A Delsarte–Yudin test of a regular simplex with 7 vertices with all antipodes as a ground state of exp(−2r)/r on S⁵

N = 14 classical particles lie on the unit sphere in ℝ⁶, and r is the chord between two. The energy E sums exp(−2r)/r over all 91 pairs, and E₀ is its minimum. The candidate is the vectors in ℝ⁷ with 1 entry 6 and 6 entries −1, normalized, in the hyperplane of zero sum, together with their negatives.

Bounds are rounded outwards (lower ones down, upper ones up). Unlike other decimals, differences from a bound (also as percentages) use its printed value.

Each has squared length 42. Moving j of the positive entries, in C(1, j) C(6, j) ways, lowers the dot product by 49j, so the inner product of the unit vectors is 1 − (7/6)j. The negatives repeat each count with the opposite sign.

Write exp(−2r)/r as f(t), with t = x·y = 1 − r²/2. The zonal polynomials of S⁵ are P₁ = t, P₂ = (6t² − 1)/5, P₃ = (8t³ − 3t)/5, P₄ = (80t⁴ − 48t² + 3)/35, … Decimals are calculated from unrounded values, and then rounded.
t | partners n | f | P₂ | P₃ | P₄
−1 | 1 | 0.009157819 | 1 | −1 | 1
−1/6 | 6 | 0.03084751 | −1/6 | 5/54 | 4/81
1/6 | 6 | 0.05857767 | −1/6 | −5/54 | 4/81
So E/N = ½ Σ n f = 0.2728544. The candidate's structure factors S_k = 1 + Σ n P_k are S₁ = 0, S₂ = 0, S₃ = 0, S₄ = 70/27, so it's a 3-design. Any configuration's S_k are sums of squares, and for h = Σ c_k P_k,
2E/N = 14c₀ − h(1) + Σ n (f − h) + Σ_(k≥1) c_k S_k.
A bound needs h ≤ f and c₁, c₂, … ≥ 0.

Interpolating f at its own −1, −1/6, −1/6, 1/6, 1/6 gives Newton coefficients 0.009157819, 0.02602762, 0.03309792, 0.04769647, 0.06035168, and h = 0.06303181 + 0.1241998 P₁ + 0.1177387 P₂ + 0.07381673 P₃ + 0.02640386 P₄. It proves E₀/N ≥ 0.23862, and misses the candidate by (c₄S₄)/2 ≈ 0.0342.

In an ideal 3-design, the 13 partners would have Σt = −1, Σt² = 4/3, Σt³ = −1. Gauss quadrature puts them at the roots of 21t² + 15t − 1, that is at −0.7757, 0.0614, with weights 2.15, 10.85. Let h touch f nearby. The divided differences of f at −7/9, −7/9, 1/15, 1/15 are
order 0: 0.0122101, 0.0122101, 0.04761548, 0.04761548
order 1: 0.01638486, 0.04192742, 0.09521022
order 2: 0.03024778, 0.06309805
order 3: 0.03890163
Newton's products expand as
t + 7/9 = 7/9 + P₁
(t + 7/9)² = 125/162 + (14/9) P₁ + (5/6) P₂
(t + 7/9)²(t − 1/15) = 101/486 + (2839/3240) P₁ + (67/54) P₂ + (5/8) P₃
So h = 0.05637771 + 0.09752391 P₁ + 0.07347332 P₂ + 0.02431352 P₃. The slack f − h = (t + 7/9)²(t − 1/15)² f⁽⁴⁾(ξ)/24 is nonnegative, like every derivative of f. Hence E₀/N ≥ (14c₀ − h(1))/2 ≈ (14 × 0.05637771 − 0.2516885)/2, and
0.26879 ≤ E₀/N ≤ 0.27286.

These bounds differ by 0.00407, which is 1.9% of the 0.220 saved over random positions. Of the slack, 14.1% comes from t = −1, 53.1% from t = −1/6 and 32.8% from t = 1/6. The best of 100 numerical descents has the candidate's energy, to 0.01% of the gap, so its optimality is left open here.

Lower degrees give 0.235 (degree 1, contacts at −0.077) and 0.2634 (degree 2, contacts at −1, 0.028).